Casimir bounds for spins 1 and 3/2 on a 9-site fragment of the face-centred cubic lattice

Sites 1, 2, 7, 9 have spin s = 1; sites 3, 4, 5, 6, 8 have spin s = 3/2. H = Σ J Sᵢ·Sⱼ over 14 bonds:
J = 3 on 1–2, 7–9
J = 2 on 3–4, 3–5, 4–5, 5–6, 5–8
J = 1 on 1–3, 2–4, 3–7, 4–9, 5–7, 5–9, 6–8
Bound E₀, the lowest of its 82,944 energies, by splitting H into solvable pieces.

Bounds are rounded outwards (lower ones down, upper ones up). Gaps, the slack and its shares come from the printed numbers.

If H is a sum of pieces, E₀ is at least the sum of their lowest eigenvalues. S(A) sums the spins on the sites A, so S(A)² = Σ s(s+1) + 2Σ Sᵢ·Sⱼ. Two such spins of sizes a and b, coupled to c (written a ⊗ b → c), have S(A)·S(B) = [c(c+1) − a(a+1) − b(b+1)]/2. Images are under the 4 symmetries generated by (6 8) and (1 2)(3 4)(7 9).

Minimizing each bond, E₀ ≥ −2×3×1×(1 + 1) − 6×1×(3/2 + 1) − 5×2×(3/2)×(3/2 + 1) − (3/2)×(3/2 + 1) = −68.25. That would need S₅·S(3,4,6,7,8,9) = −4×3.75 − 2×2.5 = −20, below its minimum −13.5.

A star is a site with some of its neighbours. A linear program shares the couplings among stars:
  S₅·S(3,4,6,7,8,9) ≥ −(3/2)×(8 + 1) = −13.5
  0.5 S₃·S(1,4,5,7) ≥ −0.5×(3/2)×(5 + 1) = −4.5; likewise S₄·S(2,3,5,9)
  0.5 S₅·S(3,4,6,8) ≥ −0.5×(3/2)×(6 + 1) = −5.25
  0.5 S₃·S(1,4,7) ≥ −0.5×(3/2)×(7/2 + 1) = −3.375; likewise S₄·S(2,3,9)
  0.5 S₆·S(5,8) ≥ −0.5×(3/2)×(3 + 1) = −3; likewise S₈·S(5,6)
  3 S₁·S₂ ≥ −3×1×(1 + 1) = −6
  3 S₇·S₉ ≥ −3×1×(1 + 1) = −6
Pairs in several pieces get their full J: 2×0.5 = 1 on 1–3, 3–7, 6–8; 4×0.5 = 2 on 3–4; 1 + 2×0.5 = 2 on 3–5, 5–6 (and pairs equivalent by symmetry). So E₀ ≥ −13.5 − 2×4.5 − 5.25 − 2×3.375 − 2×3 − 6 − 6 = −52.5. No weights do better: ⟨Sᵢ·Sⱼ⟩ = −2 on 1–2, 7–9; −1.5 on 1–3, 2–4, 3–7, 4–9, 5–7, 5–9; −3.75 on 3–4; −2.25 on 3–5, 4–5; −3 on 5–6, 5–8, 6–8 obeys all such inequalities at this energy. But it makes S(5,6,8)² = 11.25 + 2×(−3×3) = −6.75, below its minimum 0.75.

Adding triangles:
  S₁·S(2,3) ≥ −1×(5/2 + 1) = −3.5; likewise S₂·S(1,4)
  S(3,4,5)² ≥ (1/2)×(3/2) = 0.75
  S₅·S(6,8) ≥ −(3/2)×(3 + 1) = −6
  0.5 S(5,6,8)² ≥ 0.5×(1/2)×(3/2) = 0.375
  0.5 S(5,7,9)² ≥ 0.5×(1/2)×(3/2) = 0.375
  S₇·S(3,9) ≥ −1×(5/2 + 1) = −3.5; likewise S₉·S(4,7)
  S₁·S₂ ≥ −1×(1 + 1) = −2
Pairs in several pieces get their full J: 3×1 = 3 on 1–2, 7–9; 2×1 = 2 on 5–6 (and pairs equivalent by symmetry). Subtract the squares' s(s+1) terms, 1×2 + 5×3.75 = 20.75. So E₀ ≥ −2×3.5 + 0.75 − 6 + 0.375 + 0.375 − 2×3.5 − 2 − 20.75 = −41.25. Bicliques such as S(3,9)·S(4,5,7) gain nothing.

S(A)², S(B)² and S(A)·S(B) commute, so mixed pieces are solvable too, bonded or not:
  (179/100) S₅·S(3,4,6,8) + (7/20) S(3,4,6,8)² is least at 3/2 ⊗ 3 → 3/2: (179/100)×(−6) + (7/20)×12 = −327/50
  S(7,9)·S(3,4,5) + (3/2) S(7,9)² + (21/200) S(3,4,5)² is least at 0 ⊗ 1/2 → 1/2: 0 + (3/2)×0 + (21/200)×(3/4) = 63/800
  −(7/10) S(3,4)·S(6,8) + (109/200) S(3,4)² + (17/200) S(6,8)² is least at 0 ⊗ 0 → 0: −(7/10)×0 + (109/200)×0 + (17/200)×0 = 0
  S₁·S(2,3) ≥ −1×(5/2 + 1) = −7/2; likewise S₂·S(1,4)
  (21/100) S₅·S(6,8) + (13/200) S(6,8)² is least at 3/2 ⊗ 2 → 1/2: (21/100)×(−9/2) + (13/200)×6 = −111/200
  S₁·S₂ ≥ −1×(1 + 1) = −2
  −S₃·S₉ ≥ −(3/2)×1 = −3/2; likewise S₄·S₇
Pairs in several pieces get their full J: 3×1 = 3 on 1–2; 109/100 + 7/10 + 21/100 = 2 on 3–4; 179/100 + 21/100 = 2 on 3–5, 5–6; 7/10 − 7/10 = 0 on 3–6; 1 − 1 = 0 on 3–9; 7/10 + 17/100 + 13/100 = 1 on 6–8 (and pairs equivalent by symmetry). Subtract the squares' s(s+1) terms, (621/200)×(15/4) + 3×2 = 2823/160. So E₀ ≥ −327/50 + 63/800 − 2×7/2 − 111/200 − 2 − 2×3/2 − 2823/160 = −1833/50.

Any state's mean energy bounds E₀ from above. A collinear state with 2, 3, 5, 9 down frustrates 3–5, 5–9, 6–8 and gives −4×4.5 − 2×3 − 5×1.5 + 1.5 + 2.25 + 4.5 = −23.25. In a coupled state Sᵢ acts as gᵢS(A) (projection theorem), with g = 1 at first. Joining A to B adds the energy K times the product S(A)·S(B), where K = Σ J gᵢgⱼ over the bonds between them:
  Align S(1,4) to 5/2: g = 2/5 for s = 1 and 3/5 for s = 3/2.
  Align S(3,9) to 5/2: g = 2/5 for s = 1 and 3/5 for s = 3/2.
  Align S(6,8) to 3: g = 1/2, inner bonds 1×2.25 = 2.25.
  S(1,4) with S₂, 5/2 ⊗ 1 → 3/2: product (3.75 − 8.75 − 2)/2 = −3.5, K = 3×(2/5) + 1×(3/5) = 1.8, energy −6.3; g scales by (8.75 − 3.5)/3.75 = 7/5 and −2/5.
  S(1,2,4) with S₇, 3/2 ⊗ 1 → 5/2: product (8.75 − 3.75 − 2)/2 = 1.5, K = 0, energy 0; g scales by (3.75 + 1.5)/8.75 = 3/5 and 2/5.
  S(1,2,4,7) with S(3,9), 5/2 ⊗ 5/2 → 1: product (2 − 8.75 − 8.75)/2 = −7.75, K = 1×(42/125)×(3/5) + 2×(63/125)×(3/5) + 1×(2/5)×(63/125) + 1×(2/5)×(3/5) + 3×(2/5)×(2/5) = 1.728, energy −13.392; g scales by 1/2 and 1/2.
  S(1,2,3,4,7,9) with S(6,8), 1 ⊗ 3 → 4: product (20 − 2 − 12)/2 = 3, K = 0, energy 0; g scales by (2 + 3)/20 = 1/4 and 3/4.
  S(1,2,3,4,6,7,8,9) with S₅, 4 ⊗ 3/2 → 5/2: product (8.75 − 20 − 3.75)/2 = −7.5, K = 2×(3/40) + 2×(63/1000) + 2×2×(3/8) + 2×1×(1/20) = 1.876, energy −14.07.
So E₀ ≤ 2.25 − 6.3 − 13.392 − 14.07 = −31.512, with S = 5/2.

method | certified E₀ | relative gap to −33.636
14 bonds | ≥ −68.250 | 103%
+ 91 stars | ≥ −52.500 | 56%
+ 5 triangles | ≥ −41.250 | 23%
+ 8 bicliques | ≥ −41.250 | 23%
9 pieces as above | ≥ −36.660 | 9.0%
best mixed pieces found (0.3 s) | ≥ −36.451 | 8.4%
SDP, ⟨O†O⟩ ≥ 0 for O linear in the spins (17 moments, <0.1 s) | ≥ −44.705 | 33%
SDP, O quadratic (264 moments, 0.2 s) | ≥ −34.246 | 1.8%
collinear | ≤ −23.250 | 31%
coupled | ≤ −31.512 | 6.3%
matrix-product state (46 multiplets kept, S = 5/2, 2 s) | ≤ −33.636 | 0

Uncertified ⟨Sᵢ·Sⱼ⟩, averaged over images, in the matrix-product state (coupled state in brackets): −1.73 (−1.40) on 1–2, −1.44 (−1.83) on 1–3, −2.48 (−2.34) on 3–4, −0.87 (−0.52) on 3–5, −1.36 (−1.71) on 3–7, −2.83 (−2.81) on 5–6, −0.09 (−0.38) on 5–7, 2.25 (2.25) on 6–8, −1.71 (−1.24) on 7–9. The last split's slack, −33.636 + 36.66 = 3.024, divides among its pieces by how far their means in that state (from unrounded correlations) exceed their minima:
piece | mean | minimum | share with images
S₁·S(2,3) | −3.16 | −3.5 | 22%
S(7,9)·S(3,4,5) + 1.5 S(7,9)² + 0.105 S(3,4,5)² | 0.70 | 63/800 | 21%
−S₃·S₉ | −1.23 | −1.5 | 18%
−0.7 S(3,4)·S(6,8) + 0.545 S(3,4)² + 0.085 S(6,8)² | 0.42 | 0 | 14%
1.79 S₅·S(3,4,6,8) + 0.35 S(3,4,6,8)² | −6.19 | −6.54 | 12%
S₁·S₂ | −1.73 | −2 | 9%
0.21 S₅·S(6,8) + 0.065 S(6,8)² | −0.41 | −0.555 | 5%
Rounding makes the shares total 101%.